Quantum Max Cut on a ring of 8

On 8 qubits, hᵢⱼ = (1 − SWAPᵢⱼ)/2 projects on a singlet. Bound the top eigenvalue λ of Σ hᵢⱼ over the 8 edges 1–2, 1–8, 2–3, 3–4, 4–5, 5–6, 6–7, 7–8.

Bounds are rounded outwards (lower ones down, upper ones up). Percentages come from the printed bounds, and the share of λ that the matching achieves is rounded down.

Any state's score bounds λ from below. A maximum cut, {1,3,5,7} | {2,4,6,8}, takes every edge, and scores 8/2 as a product state. Singlets on the matching 1–8, 2–3, 4–5, 6–7 leave 1/4 on the other edges, and score 4 + 4/4 = 5.

From above, a star of d edges has Σh ≤ (d+1)/2, so the positive parts of 2⟨h⟩ − 1 form a fractional matching. Its dual, yᵢ + yⱼ ≥ 1 with y = 1 on {2,4,6,8} (0 elsewhere), gives λ ≤ (8 + 4)/2 = 6.

Squares of Hermitian operators are nonnegative, and expand by h² = h and {hᵢⱼ, hᵢₖ} = (hᵢⱼ + hᵢₖ − hⱼₖ)/2. Images are under the 16 symmetries generated by (2 8)(3 7)(4 6) and (1 2 3 4 5 6 7 8).
  (3 − 2(h₁₂ + h₁₈))² = 9 − 6(h₁₂ + h₁₈) − 2h₂₈, weight 1, 8 images
The weighted sum is ≥ 0, with constant 8×9 = 72. Dropping non-edges, each coefficient of −h should reach 12:
  8 edges like 1–2: 2×6 = 12
So λ ≤ 72/12 = 6.

Diagonalization certifies 5.65109 ≤ λ ≤ 5.65110. Measured from the lower end, the stars are 6.2% off and these squares 6.2%. At level k of a hierarchy, a semidefinite program finds the best sum of squares of degree-k polynomials in Paulis or swaps:
  Pauli level 1 (4 moments): λ ≤ 8.0001, 42% off
  swap level 1 (26 moments): λ ≤ 5.6948, 0.77% off
  Pauli level 2 (26 moments): λ ≤ 5.65171, 0.011% off
  swap level 1 plus products of two edges (47 moments): λ ≤ 5.65110, <0.001% off

Uncertified ⟨h⟩ at swap level 1 (in brackets, the top eigenstate), for one edge of each symmetry class: 0.71 (0.71) on 1–2.

Total spin 4 scores 0. For each lower total spin S, the top eigenvalue, and its bound from swap level 1 with ⟨hS²⟩ = S(S+1)⟨h⟩ imposed:
  S = 3, irrep [7,1], dimension 8 − 1 = 7: 2; bound 2.077
  S = 2, irrep [6,2], dimension 28 − 8 = 20: x/2 ≈ 3.802, where x³ − 14x² + 56x − 56 = 0; bound 3.997
  S = 1, irrep [5,3], dimension 56 − 28 = 28: x/2 ≈ 5.128, where x³ − 18x² + 88x − 88 = 0; bound 5.247
  S = 0, irrep [4,4], dimension 70 − 56 = 14: x/2 ≈ 5.651, where x³ − 20x² + 116x − 200 = 0; bound 5.672
Only S = 0 has a bound reaching λ.

By the printed squares alone, the matching achieves 5/6 ≥ 83.3% of λ.